Classical Heisenberg spins on the bcc lattice, with J₁, J₂, J₃ and J₆

The infinite bcc lattice consists of the integer points (x, y, z) with all three coordinates even or all odd, with metric R² = x² + y² + z². Each site has a classical unit vector S in three dimensions, and H = Σ J Sᵢ·Sⱼ, counting each pair once, with couplings labelled by symmetry class.

class | R² | example | pairs per site
1 | 3 | (0,0,0) to (1,1,1) | 4
2 | 4 | (0,0,0) to (2,0,0) | 3
3 | 8 | (0,0,0) to (2,2,0) | 6
6 | 16 | (0,0,0) to (4,0,0) | 3

Bound the ground-state energy per site, E₀, for (J₁, J₂, J₃, J₆) = (−20, −12, 19, −17), (12, 7, −4, 2), (6, 5, 2, −1) and (−6, 5, 1, −1).

Decimal bounds are rounded outwards (lower ones down, upper ones up). The field that saturates the spins is rounded up, and gaps come from the printed bounds.

The Luttinger–Tisza method relaxes |S| = 1 on every site to ⟨|S|²⟩ = 1 on average. The energy is then a quadratic form in Fourier modes, so E₀ ≥ min λ(k), where λ is Λ = ½ Σ J e^(ik·r), summed over the separations r. Here k·r = ux + vy + wz.
Λ = 4J₁ cos u cos v cos w + J₂(cos 2u + cos 2v + cos 2w) + 2J₃(cos 2u cos 2v + cos 2u cos 2w + cos 2v cos 2w) + J₆(cos 4u + cos 4v + cos 4w)

Symmetric points of the zone give:
k₁ = (0°, 0°, 0°): 4J₁ + 3J₂ + 6J₃ + 3J₆
k₂ = (180°, 0°, 0°): 3J₂ + 6J₃ + 3J₆ − 4J₁
k₃ = (90°, 90°, 0°): 3J₆ − J₂ − 2J₃
k₄ = (90°, 90°, 90°): 6J₃ + 3J₆ − 3J₂

For (−20, −12, 19, −17), in terms of each class's mean C = ⟨Sᵢ·Sⱼ⟩, the energy per site is E = −80C₁ − 36C₂ + 114C₃ − 51C₆ ≥ −281. A squared sum of the spins a, b, c, … of a cluster is never negative, and averaging it over the cluster's symmetry images constrains these means. Brackets give the classes of its pairs. Elaborate squares can do better than simple ones, but are listed only where they match the best bound from λ.
On the centred tetrahedron a (0,0,0), b (2,2,0), c (1,1,1), d (2,0,2), e (0,2,2) [ac, bc, cd, ce in class 1; ab, ad, ae, bd, be, de in 3], ⟨|a + b − 2c + d + e|²⟩ = 8 − 16C₁ + 12C₃, so L₁ = 2 − 4C₁ + 3C₃ ≥ 0.
On the square a (0,0,0), b (2,0,0), c (0,2,0), d (2,2,0) [ab, ac, bd, cd in 2; ad, bc in 3], ⟨|a − b − c + d|²⟩ = 4 − 8C₂ + 4C₃, so L₂ = 1 − 2C₂ + C₃ ≥ 0.
On the sites of L₁, L₃ = ⟨|a + b − c + d + e|²⟩ = 5 − 8C₁ + 12C₃ ≥ 0. So E + 115 = 8L₁ + 18L₂ + 6L₃ + 51(1 − C₆) ≥ 0.
In floating point, λ = −53, 107, −77, 99 at the symmetric points. A numerical search suggests the line k = (q, 0, 0). Along it, with t = cos q, λ = −136t⁴ + 264t² − 80t − 101, which is least at t = 0.1554. The least found is −107.1359, at k = (81.1°, 0°, 0°). A grid of N steps along each reciprocal period misses at most B(2π/N)²/8, where B sums bounds on Λ's second derivatives in those phases. With B = 1056, the grids N = 8, 64, 8192 (refined only where needed, in interval arithmetic) have the least λ = −101, −106.7563, −107.1359, and so prove E₀ ≥ −182.5, −108.03, −107.1360, in 0.2 s.
Coplanar spins at azimuth k·r on the site at r, with k = (81.1°, 0°, 0°), all at polar angle 90° (as whenever none is given), have C = (0.15471, 0.34929, −0.30142, 0.93770) and E ≤ −107.1358. So −107.1360 ≤ E₀ ≤ −107.1358. Relative to the size of the upper bound, the gaps were 162% (bonds), 7.3% (squares) and 0.00019% (Luttinger–Tisza, all from the grid and rounding). The lower bound used only ⟨|S|²⟩ = 1, so it holds for every mode. The uniform mode has eigenvalue −53, so at magnetization M, E ≥ −107.1360 + 54.136M², and a field h ≥ 108.28, which adds −hM, saturates the spins.

For (12, 7, −4, 2), E = 48C₁ + 21C₂ − 24C₃ + 6C₆ ≥ −99.
On (−2,0,0), (2,0,0), (0,2,0) [ac, bc in 3; ab in 6], ⟨|2c − a − b|²⟩ = 6 − 8C₃ + 2C₆, so L₄ = 3 − 4C₃ + C₆ ≥ 0.
On the tetrahedron a (0,0,0), b (2,0,0), c (1,−1,1), d (1,1,1) [ac, ad, bc, bd in 1; ab, cd in 2], ⟨|a + b + c + d|²⟩ = 4 + 8C₁ + 4C₂, so L₅ = 1 + 2C₁ + C₂ ≥ 0. So E + 45 = 6L₄ + 21L₅ + 6(1 + C₁) ≥ 0.
Here λ = 51, −45, 7, −39 at the symmetric points. The least found is −45, at k₂.
Collinear spins with k = (180°, 0°, 0°) have C = (−1, 1, 1, 1) and E = −45. So E₀ = −45. The gaps were 120% (bonds) and 0 (squares).

For (6, 5, 2, −1), E = 24C₁ + 15C₂ + 12C₃ − 3C₆ ≥ −54.
On the octahedron a (1,1,−1), b (0,0,0), c (2,0,0), d (0,2,0), e (2,2,0), f (1,1,1) [ab, ac, ad, ae, bf, cf, df, ef in 1; af, bc, bd, ce, de in 2; be, cd in 3], ⟨|a + b + c + d + e + f|²⟩ = 6 + 16C₁ + 10C₂ + 4C₃, so L₆ = 3 + 8C₁ + 5C₂ + 2C₃ ≥ 0.
On the regular tetrahedron a (0,0,0), b (2,2,0), c (2,0,2), d (0,2,2) [all pairs in class 3], ⟨|a + b + c + d|²⟩ = 4 + 12C₃, so L₇ = 1 + 3C₃ ≥ 0. So E + 14 = 3L₆ + 2L₇ + 3(1 − C₆) ≥ 0.
Here λ = 48, 0, −12, −6 at the symmetric points. The least found is −12, at k₃. With B = 138, the grids N = 8, 64, 8192 each have the least λ = −12, and so prove E₀ ≥ −22.7, −12.17, −12.0001, in 0.2 s.
Collinear spins with k = (90°, 90°, 0°) have C = (0, −1/3, −1/3, 1) and E = −12. So −12.0001 ≤ E₀ ≤ −12. The gaps were 350% (bonds), 17% (squares) and 0.00083% (Luttinger–Tisza, all from the grid and rounding).

For (−6, 5, 1, −1), E = −24C₁ + 15C₂ + 6C₃ − 3C₆ ≥ −48.
On the sites of L₆, ⟨|b + c + d + e − a − f|²⟩ = 6 − 16C₁ + 10C₂ + 4C₃, so L₈ = 3 − 8C₁ + 5C₂ + 2C₃ ≥ 0. So E + 12 = 3L₈ + 3(1 − C₆) ≥ 0.
Here λ = −6, 42, −10, −12 at the symmetric points. The least found is −12, at k₄.
Coplanar spins with k = (90°, 90°, 90°) have C = (0, −1, 1, 1) and E = −12. So E₀ = −12. The gaps were 300% (bonds) and 0 (squares).